A moment hierarchy for spins 1 on a cube with a bridging site beside each edge

All 20 sites have spin s = 1. H = Σ J Sᵢ·Sⱼ over 36 bonds:
J = 4 on 3–12, 3–14, 3–15, 6–11, 6–17, 6–19
J = 2 on 1–2, 1–4, 2–7, 4–5, 5–8, 7–8
J = 1 on 1–6, 1–9, 1–10, 1–11, 2–3, 2–9, 2–12, 2–13, 3–4, 3–8, 4–10, 4–14, 4–16, 5–6, 5–16, 5–17, 5–18, 6–7, 7–13, 7–19, 7–20, 8–15, 8–18, 8–20
It has 3.5×10⁹ states and 12 site symmetries. Enclose its ground-state energy E₀.

Bounds are rounded outwards (lower ones down, upper ones up). Gaps and percentages come from the printed bounds.

Luttinger–Tisza. As a matrix, J + diag(μ) ⪰ 0 for μ = 4.25 on {1,2,4,5,7,8}, 12 on {3,6}, 0.5 on {9,10,13,16,18,20} and 4 on {11,12,14,15,17,19}. Then H + ½Σ μSᵢ² is a sum of squares, and E₀ ≥ −½Σ μ s(s+1) = −½(6×4.25×2 + 2×12×2 + 6×0.5×2 + 6×4×2) ≥ −76.500. With s² instead, unentangled states have ⟨H⟩ ≥ −38.250.

Or split H into solvable pieces and their symmetry images, and add up the minima. S(A) sums the spins on the sites A:
  3 S₃·S(12,14,15) ≥ −3×1×(3 + 1) = −12; likewise S₆·S(11,17,19)
  0.5 S₁·S(2,4) ≥ −0.5×1×(2 + 1) = −1.5; likewise S₂·S(1,7), S₄·S(1,5), S₅·S(4,8), S₇·S(2,8) and S₈·S(5,7)
  0.5 S(1,2,9)² ≥ 0; likewise S(1,4,10)², S(2,7,13)², S(4,5,16)², S(5,8,18)² and S(7,8,20)²
  0.5 S(1,6,11)² ≥ 0; likewise S(2,3,12)², S(3,4,14)², S(3,8,15)², S(5,6,17)² and S(6,7,19)²
Pairs in several pieces get their full J: 1 + 2×0.5 = 2 on 1–2; 3 + 1 = 4 on 3–12 (and pairs equivalent by symmetry). Subtract the squares' s(s+1) terms, 18×2 = 36. So E₀ ≥ −2×12 − 6×1.5 − 36 = −69. Luttinger–Tisza's optimum would make 3 S₃·S(12,14,15) ≈ −17.4, below its minimum.

Matrix-product states of spin 1 keeping 10, 30, 100 and 300 multiplets (28 s) certify E₀ ≤ −51.634, −52.087, −52.241 and −52.286. From below, minimize ⟨H⟩ over moments that obey ⟨O†O⟩ ≥ 0 for O in a growing span of operators, and two commutator conditions that any ground state meets. Quadratics are Sᵢ·Sⱼ, Sᵢ×Sⱼ and the symmetric traceless tensors SᵢᵃSⱼᵇ (also with i = j). Gaps are relative to the best trial energy, −52.286:
  the identity and the 20 spins, which is Luttinger–Tisza with the best μ (25 moments, <0.1 s): E₀ ≥ −76.500, gap 46%
  + quadratics on the 36 bonds (273 moments, 0.2 s): E₀ ≥ −55.892, gap 6.9%
  + quadratics on 120 pairs within distance 2 (1330 moments, 4 s): E₀ ≥ −53.744, gap 2.8%
  + quadratics on all 190 pairs (1670 moments, 11 s): E₀ ≥ −53.679, gap 2.7%
  + ⟨[H, Sᵢ·Sⱼ×Sₖ]⟩ = 0 (1670 moments, 10 s): E₀ ≥ −53.666, gap 2.6%
  + ⟨[O†, [H, O]]⟩ ≥ 0 (1670 moments, 23 s): E₀ ≥ −53.577, gap 2.5%
So −2.6789 ≤ E₀/20 ≤ −2.6143. Entanglement gains at least −38.25 + 52.286 = 14.036, and the enclosure's width, 1.291, is 9.2% of that.

The quadratics gain 22.821 in reaching −53.679. That bound falls to −55.994 (10% of the gain lost) without Sᵢ·Sⱼ, falls to −64.698 (48% of the gain lost) without Sᵢ×Sⱼ and barely changes without the tensors.

Uncertified mean ⟨Sᵢ·Sⱼ⟩ in the last relaxation (trial state in brackets), for 54 of the 190 pairs:
  distance 1: −1.120 (−1.145) on 6 pairs like 1–2, 0.279 (0.398) on 6 pairs like 1–6, −0.506 (−0.392) on 12 pairs like 1–9, −0.723 (−0.776) on 6 pairs like 1–11, −1.308 (−1.316) on 6 pairs like 3–12
  distance 2: −0.233 (−0.373) on 6 pairs like 1–3, 0.572 (0.645) on 6 pairs like 1–5
  distance 3: −0.547 (−0.615) on 3 pairs like 1–8
  distance 4: −0.218 (−0.086) on 3 pairs like 9–18
The pieces' gap of 32% arises as the trial state's unrounded correlations give 3 S₃·S(12,14,15) ≈ −11.84 against −12, 0.5 S₁·S(2,4) ≈ −1.15 against −1.5, 0.5 S(1,2,9)² ≈ 1.1 against 0 and 0.5 S(1,6,11)² ≈ 1.3 against 0.

With ⟨H⟩ at most the trial energy, quadratics and commutators certify that in any ground state ⟨Sᵢ·Sⱼ⟩, averaged over the 6 pairs like 1–6, is in [−0.477, 0.709], which leaves its sign open. Likewise S(S+1) ≤ 92.4, so the total spin is at most 9.